Temple and Schur bounds for Fe₄ as a centred triangle

All 4 sites are Fe³⁺ (s = 5/2). H = Σ J Sᵢ·Sⱼ over 6 bonds (model values, cm⁻¹):
J = 55 on 1–2
J = 50 on 1–3, 1–4
J = 30 on 2–4, 3–4
J = 25 on 2–3
Bound E(S), the lowest energy of total spin S, and find the ground state's spin.

Bounds are rounded outwards (lower ones down, upper ones up), and the squared elements w and the terms of Schur's sum are rounded up. Errors and differences come from the printed numbers.

With S(…) summing spins, H is H₀ = 25 S₂·S₃ + 30 S(2,3)·S₄ + 50 S₁·S(2,3,4) plus V = 5 S₁·S₂. If S(2,3) and S(2,3,4) have spins a and b, H₀ has Kambe's levels ε = −2.5 a(a+1) − 10 b(b+1) + 25 S(S+1) − 568.75. Also 5 S₁·S₂ ≥ −5×(5/2)×(5/2 + 1) = −43.75.

By Weyl, a sector's nth level is at least its nth ε − 43.75; ρ is this bound for n = 2. Its first Kambe state has ⟨H⟩ = η ≥ E, where each bond of V adds J × projection factors × the dot product of the groups it joins. V's squared elements w to other states follow from 6j symbols, and only nonzero ones are listed. Temple gives E ≥ η − Σw/(ρ − η) if η < ρ. The Schur complement gives E ≥ L if L < ρ and Σ w/(ε − 43.75 − L) ≤ η − L.

S = 1, 15 multiplets: (a, b) = (5, 7/2) at ε = −751.25, (4, 7/2) at −726.25, (3, 7/2) at −706.25, (2, 7/2) at −691.25, …
  η = −751.25 + 5×(37/63)×(−45/4) = −5490/7, between −784.286 and −784.285, and ρ = −770.
  To (4, 7/2) at −726.25: w = 5²×100/49 < 51.03
  To (5, 5/2) at −681.25: w = 5²×75/98 < 19.14
  To (4, 5/2) at −656.25: w = 5²×275/294 < 23.39
  Temple: E ≥ −784.286 − 93.56/14.285 ≥ −790.84.
  Schur: L = −787.74 works, as 51.03/17.74 + 19.14/62.74 + 23.39/87.74 ≤ 2.877 + 0.306 + 0.267 = 3.45 ≤ 3.454.

S = 2, 21 multiplets: (a, b) = (5, 9/2) at ε = −741.25, (4, 9/2) at −716.25, (3, 9/2) at −696.25, (2, 9/2) at −681.25, …
  η = −741.25 + 5×(46/99)×(−55/4) = −27835/36, between −773.195 and −773.194, and ρ = −760.
  To (4, 9/2) at −716.25: w = 5²×2275/1296 < 43.89
  To (5, 7/2) at −651.25: w = 5²×455/324 < 35.11
  To (4, 7/2) at −626.25: w = 5²×455/324 < 35.11
  Temple: E ≥ −773.195 − 114.11/13.194 ≥ −781.85.
  Schur: L = −776.6 works, as 43.89/16.6 + 35.11/81.6 + 35.11/106.6 ≤ 2.644 + 0.431 + 0.33 = 3.405 ≤ 3.405.

S = 0, 6 multiplets: (a, b) = (5, 5/2) at ε = −731.25, (4, 5/2) at −706.25, (3, 5/2) at −686.25, (2, 5/2) at −671.25, …
  η = −731.25 + 5×(6/7)×(−35/4) = −768.75, and ρ = −750.
  To (4, 5/2) at −706.25: w = 5²×275/144 < 47.75
  Temple: E ≥ −768.75 − 47.75/18.75 ≥ −771.30.
  Schur: L = −771.03 works, as 47.75/21.03 ≤ 2.271 ≤ 2.28.

Diagonalization certifies −786.20175 ≤ E(1) ≤ −786.20174. Errors from that upper end, relative to η − E ≈ −784.285 + 786.20174 = 1.91674, with Schur and Ritz keeping the lowest Kambe states exactly:
  Weyl: ≥ −795 (459%)
  Temple: ≥ −790.84 (242%)
  1 state: ≥ −787.74 (80%), ≤ −784.285 (100%)
  2 states: ≥ −786.37 (8.8%), ≤ −785.72 (25%)
  3 states: ≥ −786.299 (5.1%), ≤ −785.81 (20%)
  6 states: ≥ −786.223 (1.1%), ≤ −786.08 (6.4%)
  9 states: ≥ −786.20208 (0.018%), ≤ −786.1997 (0.11%)
Second-order perturbation theory, −784.285 − 51.03/25 − 19.14/70 − 23.39/95 ≈ −786.85, is too low by 34% of η − E.

For other spins Weyl gives E(3) ≥ −745 from (5, 11/2), E(4) ≥ −675 from (5, 13/2), E(5) ≥ −575 from (5, 15/2), and no less for the rest. So S = 1 is lowest, by between −776.6 + 786.20174 = 9.60174 and −773.194 + 786.20175 = 13.00775 cm⁻¹.